Choosing moments to bound the energy of a C₁₂H₁₂ hydrocarbon with one octagon in the Hubbard model

The molecule is C₁₂H₁₂, with the SMILES C=CC(=C)C1=CC=CC=CC=C1. Its 12 carbons, numbered in that order, have one π orbital each, and the 12 bonds are 1–2–3–4, 5–6–…–12, 3–5 and 5–12. The Hamiltonian is H = −t Σ hᵢⱼ + U Σ nᵢ↑nᵢ↓, where hᵢⱼ = Σσ (c†ᵢσ cⱼσ + h.c.) hops along a bond. Here t = 1 and U = 2, so energies are in units of t.

E₀ is the lowest energy of this finite lattice model with 12 π electrons. Which of 10 families of constraints raise a lower bound on it most?

Bounds are rounded outwards (lower ones down, upper ones up). Unless stated otherwise, gaps and percentages come from the printed numbers.

The Hückel levels are ±2.197, ±1.776, ±1.414, ±1.271, ±0.638 and 0 (twice), so 12 free electrons leave an open shell, with two in the two orbitals at 0, at a total of −14.59. With the interaction, the best determinant found, which breaks spin symmetry with |n↑ − n↓| up to 0.62, gives E₀ ≤ −9.08997, and a Lanczos vector of spin 0 over 853,776 determinants gives E₀ ≤ −9.83535. Their difference, 0.74538, serves as the correlation energy.

A ground state makes the matrix ⟨A†B⟩ positive semidefinite for A, B in any list of operators, and has ⟨A†(Σnᵢ − 12)⟩ = 0, so the least ⟨H⟩ under these conditions is a lower bound. The first list has 1, cᵢσ, nᵢ, nᵢ↑nᵢ↓, cᵢ↑cᵢ↓, the spins Sᵢ and their adjoints. Averaging over spin rotations, particle–hole conjugation and the symmetry (6↔12, 7↔11, 8↔10) leaves 199 unknown moments, and the bound is −14.59045, which up to rounding is no better than dropping the interaction. No state has the optimal moments found. They make atom 2 empty, single and double with probabilities p₀ = 0.000, p₁ = 1.000 and p₂ = 0.000, for which Cauchy–Schwarz limits √(⟨h₁₂⟩² + ⟨h₂₃⟩²) to √(8p₁)(√p₀ + √p₂) = 0.00, yet they have √(1.820² + 0.816²) = 1.99.

At atom 3 the equations of motion are
  [c₃↑, H] = −c₂↑ − c₄↑ − c₅↑ + 2n₃↓c₃↑,
  [n₃↓c₃↑, H] = 2n₃↓c₃↑ − (n₃↓c₂↑ − S⁻₃c₂↓ + c†₂↓c₃↑c₃↓) − (n₃↓c₄↑ − S⁻₃c₄↓ + c†₄↓c₃↑c₃↓) − (n₃↓c₅↑ − S⁻₃c₅↓ + c†₅↓c₃↑c₃↓).
They suggest some of these 10 candidates, each taken together with adjoints, spin-rotated images and i ↔ j:
- Hubbard operators: nᵢ↓cᵢ↑ on the 12 atoms
- bond hops: c†ᵢσ cⱼσ′ on the 12 bonds
- spin-dressed electrons: Sᶻᵢcⱼ↑ + S⁻ᵢcⱼ↓ on the 12 bonds
- charge-dressed electrons: nᵢcⱼ↑ on the 12 bonds
- pair-dressed holes: c†ⱼ↓cᵢ↑cᵢ↓ on the 12 bonds
- exchange operators: Sᵢ·Sⱼ on the 12 bonds
- spin-dressed Hubbard operators: Sᶻᵢ(nⱼ↓ − ½)cⱼ↑ + S⁻ᵢ(nⱼ↑ − ½)cⱼ↓ on the 12 bonds
- distant hops: c†ᵢσ cₖσ′ on the 14 pairs i, k two bonds apart
- distant pairs: cᵢσ cₖσ′ on the 14 pairs i, k two bonds apart
- three-site density matrices: ρ ⪰ 0 on the 14 connected triples

Each round tries every candidate left. The table gives the share of the remaining gap that it closes, and the best is kept. A row ends when its family is kept. We stop after six rounds. Figures for sets whose bounds aren't printed use unrounded values.

candidate | round 1 | round 2 | round 3 | round 4 | round 5 | round 6
Hubbard operators | 85%
bond hops | 76% | 0.5% | 8% | 1% | 0.4% | <0.1%
spin-dressed electrons | 0% | 60%
charge-dressed electrons | 54% | 11% | 6% | 9% | 7%
pair-dressed holes | 49% | 6% | 3% | 11%
exchange operators | 0% | 0% | 0% | 0% | 0% | 0%
spin-dressed Hubbard operators | 0% | 15% | 11% | 9% | 6% | 5%
distant hops | 0% | 0% | 7% | 0% | 0% | 0%
distant pairs | 0% | 0% | 5% | 0% | 0% | 0%
three-site density matrices | 68% | 12% | 20%

round | added | moments | largest block | seconds for the kept set | E₀ ≥ | gap/correlation energy
1 | Hubbard operators | 258 | 18 | 0.1 | −10.54731 | 96%
2 | spin-dressed electrons | 458 | 34 | 0.3 | −10.12135 | 38%
3 | three-site density matrices | 728 | 34 | 1.3 | −10.06290 | 31%
4 | pair-dressed holes | 990 | 50 | 1.6 | −10.03730 | 27%
5 | charge-dressed electrons | 1360 | 66 | 3.0 | −10.02414 | 25%
6 | spin-dressed Hubbard operators | 1838 | 82 | 7.9 | −10.01534 | 24%

The spin-dressed electrons work together with the Hubbard operators: they raise the bound by under 0.001 in round 1, but by 0.42596 in round 2. Once the Hubbard operators are in, the gain from bond hops falls from 3.621 to 0.004. Leaving one family out of the final set multiplies its gap by 1.72 (Hubbard operators), 2.1 (spin-dressed electrons), 1.24 (three-site density matrices), 1.08 (pair-dressed holes), 1.06 (charge-dressed electrons) and 1.05 (spin-dressed Hubbard operators).

Here are some uncertified moments of the optima found, beside the symmetry-averaged trial state's. Spin correlations are left out where the energy needn't fix them yet.

moment | round 1 | round 2 | round 6 | trial state
⟨n₁↑n₁↓⟩ | 0.120 | 0.133 | 0.142 | 0.141
⟨n₂↑n₂↓⟩ | 0.151 | 0.160 | 0.164 | 0.163
⟨n₃↑n₃↓⟩ | 0.165 | 0.175 | 0.181 | 0.183
⟨n₄↑n₄↓⟩ | 0.096 | 0.117 | 0.125 | 0.135
⟨n₅↑n₅↓⟩ | 0.146 | 0.162 | 0.170 | 0.176
⟨h₁₂⟩ | 1.585 | 1.624 | 1.642 | 1.652
⟨h₂₃⟩ | 0.866 | 0.813 | 0.793 | 0.771
⟨h₃₄⟩ | 1.367 | 1.389 | 1.410 | 1.456
⟨h₃₅⟩ | 0.852 | 0.866 | 0.865 | 0.811
⟨h₅₆⟩ | 1.032 | 1.020 | 1.028 | 1.030
⟨S₁·S₂⟩ | – | −0.457 | −0.449 | −0.455
⟨S₂·S₃⟩ | – | −0.151 | −0.097 | −0.093
⟨S₃·S₄⟩ | – | −0.352 | −0.344 | −0.356
⟨S₃·S₅⟩ | – | −0.159 | −0.127 | −0.104

The mean occupations per one-electron orbital, each rounded on its own, are:

level | round 1 | round 2 | round 6 | trial state
−2.197 | 1.975 | 1.953 | 1.958 | 1.957
−1.776 | 1.963 | 1.944 | 1.946 | 1.944
−1.414 | 1.943 | 1.935 | 1.938 | 1.929
−1.271 | 1.931 | 1.932 | 1.933 | 1.923
−0.638 | 1.787 | 1.847 | 1.861 | 1.858
0.000 | 1.000 | 1.000 | 1.000 | 1.000
0.638 | 0.213 | 0.153 | 0.139 | 0.142
1.271 | 0.069 | 0.068 | 0.067 | 0.078
1.414 | 0.057 | 0.065 | 0.062 | 0.071
1.776 | 0.037 | 0.056 | 0.054 | 0.056
2.197 | 0.025 | 0.047 | 0.042 | 0.043

With the multipliers checked in interval arithmetic, the families kept give −10.01534 ≤ E₀ ≤ −9.83535. For other values of U, here is the bracket with the first list and Hubbard operators, and the share of it that one more family closes.

U | 1 | 4 | 8 | 16
E₀ ≤ | −11.963 | −6.849 | −3.953 | −2.062
E₀ ≥ | −12.341 | −7.974 | −5.128 | −2.861
bond hops | 0% | 2% | 2% | 1%
spin-dressed electrons | 60% | 56% | 56% | 58%
charge-dressed electrons | 7% | 16% | 19% | 17%
pair-dressed holes | 5% | 7% | 5% | 2%
exchange operators | 0% | 0% | 0% | 0%
spin-dressed Hubbard operators | 9% | 27% | 50% | 60%
distant hops | 0% | 0% | 0% | 0%
distant pairs | 0% | 0% | 0% | 0%
three-site density matrices | 6% | 24% | 38% | 49%